Whole electrons as constraints: the ethynylperoxy radical (HCCOO) as the C1–C2 bond stretches, (7e, 7o)

The model geometry is planar Cs, with these bond lengths in Å: O1–O2 1.32; C1–O2 1.31; C1–C2 1.21; C2–H 1.07. Angles: O2–C1–C2 180°, C1–C2–H 180°, O1–O2–C1 116°. From there C1–C2 is set to r = 1.21, 2.4, 3 and 3.9 Å, the pieces moving rigidly. At each point H is the Coulomb Hamiltonian of 7 electrons in the 7 active orbitals of a ²A″ CASSCF/def2-SVP solution, with 11 inner orbitals (10 a′, 1 a″) kept full. This finite model is defined by its integrals in double precision, and its lower bounds say nothing about the continuum.

The active orbitals are rotated to diagonalize their Löwdin population on one side of the bond, A (O1, O2 and C1), assigned to A if that exceeds ½, and made natural within each side. At 3.9 Å, A has orbitals 1, 2, 3 and 4 of these (Cs labels):
1 (a′): on C1; C1 2s 75%, C1 2p 23%
2 (a″): O1 2pπ
3 (a′): C1 2p
4 (a″): C1 2pπ
5 (a′): on C2; C2 2s 70%, C2 2p 29%
6 (a′): C2 2p
7 (a″): C2 2pπ

E(r) is H's lowest doublet eigenvalue, in millihartree (mEh) from −225.724 hartree, and the stretching energy is E(3.9 Å) − E(1.21 Å). Do the density-matrix lower bounds share out fractions of an electron, and what does it buy to forbid that?

Energy bounds are rounded outwards (lower ones down, upper ones up). The gaps and percentages that follow come from the printed numbers.

⟨H⟩ is linear in the one- and two-electron density matrices (the moments), so its minimum under conditions that every state obeys is a lower bound, here certified in interval arithmetic. The minimizing moments are called the optimum. With annihilators a, occupations n = a†a and their total N, ⟨B†B⟩ ≥ 0 for any linear combination B of monomials aa (D), a†a† (Q) or a†a (G). For aaa (T1) or a†aa (T2), the three-electron terms cancel in ⟨B†B + BB†⟩ ≥ 0. With S_z = S = 1/2, the sum rules are ⟨X(N↑ − 4)⟩ = ⟨X(N↓ − 3)⟩ = ⟨XS₊⟩ = 0 for X = 1 or a†a.

A count K, meaning a sum of occupations with integer coefficients, has integer eigenvalues, so ⟨(K − j)(K − j − 1)⟩ ≥ 0 for every whole j. This cut is linear in the moments. It says that if ⟨K⟩ has the fractional part f, then K's variance is at least f(1 − f), where G only asks for 0.

Full CI gives a numerically exact trial state Ψ, and a stretching energy of 287.317 mEh. Each lower bound below is followed by its gap to the trial energy, as a share of that. N_A counts the active electrons on A, and is listed by its mean and variance (rounded and uncertified).
r | E ≤ | N_A in Ψ | E ≥ by DQG | its N_A | E ≥ by DQG+T1+T2 | its N_A
1.21 Å | −0.383 | 3.890, 0.839 | −6.13 (2.0%) | 3.890, 0.811 | −1.083 (0.24%) | 3.890, 0.832
2.4 Å | 318.762 | 3.998, 0.021 | 304.50 (5.0%) | 3.996, 0.027 | 318.253 (0.18%) | 3.997, 0.022
3 Å | 292.944 | 4.000, 0.002 | 283.71 (3.2%) | 4.002, 0.004 | 292.890 (0.019%) | 4.000, 0.002
3.9 Å | 286.934 | 4.000, 0.000 | 278.86 (2.8%) | 4.002, 0.001 | 286.928 (0.0021%) | 4.000, 0.000
At 3.9 Å neither optimum clearly breaks the cut for N_A, but other counts can still be too sharp.

At 3.9 Å, Ψ has the leading weights |2110210⟩ 0.942, |2110012⟩ 0.033, |0112210⟩ 0.024, |0112012⟩ 0.00081 (digits are occupations), and the mean occupations 1.95, 1.00, 1.00, 0.05, 1.93, 1.00, 0.07. The DQG optimum has 1.93, 1.01, 1.00, 0.07, 1.90, 1.00, 0.10. A search over coefficients 0 and ±1 now adds, at first one at a time, cuts that are violated by over 0.001 (n with no arrow counts both spins). Each line describes the optimum under the cuts above it, only the first few are shown, and a sum marked ≈ was taken before rounding. From DQG, each line's cut is the best of up to six tried, except an opening one for N_A.

From DQG, where E ≥ 278.86:
K = N_A = n₁ + n₂ + n₃ + n₄ has the mean 4.0019 and the variance 0.0007, below 0.0019×0.9981 = 0.0019 (in Ψ, 4.0000 and 0.0001). Imposing ⟨(K − 4)(K − 5)⟩ ≥ 0 gives E ≥ 278.88, with 0.2% of the gap closed.
K = n₃↓ + n₄↑ + n₅↓ + n₇↓ − n₄↓ has the mean 1.218 and the variance 0.107, below 0.218×0.782 = 0.170 (in Ψ, 1.168 and 0.140). Imposing ⟨(K − 1)(K − 2)⟩ ≥ 0 gives E ≥ 279.16, with 3.7% of the gap closed so far.
K = n₁↑ + n₆↑ − n₁↓ has the mean 0.402 and the variance 0.208, below 0.402×0.598 = 0.240 (in Ψ, 0.333 and 0.222). Imposing ⟨K(K − 1)⟩ ≥ 0 gives E ≥ 279.30, with 5.4% of the gap closed so far.
K = n₁↓ + n₃↑ + n₅↑ + n₆↑ + n₇↑ − n₁↑ has the mean 2.169 and the variance 0.103, below 0.169×0.831 = 0.140 (in Ψ, 2.166 and 0.138). Imposing ⟨(K − 2)(K − 3)⟩ ≥ 0 gives E ≥ 279.43, with 7.1% of the gap closed so far.
K = n₅↑ + n₆↓ − n₅↓ has the mean 0.607 and the variance 0.209, below 0.607×0.393 = 0.239 (in Ψ, 0.667 and 0.222). Imposing ⟨K(K − 1)⟩ ≥ 0 gives E ≥ 279.48, with 7.7% of the gap closed so far.

At 2.4 Å, the orbitals are 1 [on C1, a′], 2 [O1 2pπ, a″], 3 [C1 2p, a′], 4 [C1 2pπ, a″], 5 [on C2, a′], 6 [C2 2p, a′] and 7 [C2 2pπ, a″], with the first 4 on A. Ψ has the leading weights |2110210⟩ 0.906, |2110012⟩ 0.041, |0112210⟩ 0.029, |2100220⟩ 0.0087, and the mean occupations 1.93, 1.00, 1.00, 0.06, 1.91, 1.00, 0.09. The DQG optimum has 1.88, 1.01, 0.98, 0.12, 1.84, 0.99, 0.17.

From DQG, where E ≥ 304.50:
K = n₁↓ + n₃↑ + n₄↓ − n₅↓ − n₇↓ has the mean 0.942 + 0.650 + 0.059 − 0.920 − 0.079 ≈ 0.650 and, from its terms' variances and covariances, the variance 0.055 + 0.228 + 0.055 + 0.074 + 0.073 + 2(−0.004 − 0.046 + 0.003 + 0.002 − 0.026 − 0.006 − 0.022 + 0.004 + 0.003 − 0.066) ≈ 0.169, below 0.650×0.350 = 0.228 (in Ψ, 0.672 and 0.229). Imposing ⟨K(K − 1)⟩ ≥ 0 gives E ≥ 304.74, with 1.7% of the gap closed.
K = n₃↓ + n₆↓ + n₇↓ − n₇↑ has the mean 0.877 and the variance 0.062, below 0.877×0.123 = 0.108 (in Ψ, 0.952 and 0.049). Imposing ⟨K(K − 1)⟩ ≥ 0 gives E ≥ 304.85, with 2.5% of the gap closed so far.
K = n₁↓ + n₅↓ − n₂ has the mean 0.851 and the variance 0.104, below 0.851×0.149 = 0.127 (in Ψ, 0.920 and 0.079). Imposing ⟨K(K − 1)⟩ ≥ 0 gives E ≥ 304.95, with 3.2% of the gap closed so far.
K = n₁↑ + n₂↑ + n₄↑ − n₆↓ has the mean 1.364 and the variance 0.210, below 0.364×0.636 = 0.232 (in Ψ, 1.324 and 0.221). Imposing ⟨(K − 1)(K − 2)⟩ ≥ 0 gives E ≥ 305.11, with 4.3% of the gap closed so far.
K = n₂ + n₄↓ has the mean 1.068 and the variance 0.049, below 0.068×0.932 = 0.063 (in Ψ, 1.033 and 0.032). Imposing ⟨(K − 1)(K − 2)⟩ ≥ 0 gives E ≥ 305.39, with 6.2% of the gap closed so far.

The lower bounds after up to 94 such cuts each (at most 12 a round), with the share of each gap that the cut for N_A alone closes, and that all of them close (– if the search found none violated by over 0.001 at the start, or there was no gap):
r | DQG and cuts | N_A alone | all cuts | DQG+T1+T2 and cuts | N_A alone | all cuts
1.21 Å | −6.13 (2.0%) | – | – | −1.083 (0.24%) | – | –
2.4 Å | 305.64 (4.6%) | – | 8.0% | 318.253 (0.18%) | – | –
3 Å | 284.75 (2.9%) | – | 11% | 292.890 (0.019%) | – | –
3.9 Å | 279.73 (2.5%) | 0.2% (E ≥ 278.88) | 11% | 286.928 (0.0021%) | – | –

At 3.9 Å, DQG with cuts (38 s, the whole search included) is still looser than DQG+T1+T2 without (14 s). In this orbital space the stretching energy is at least 278.86 − (−0.383) = 279.243 mEh by DQG, and at least 286.928 − (−0.383) = 287.311 by DQG+T1+T2.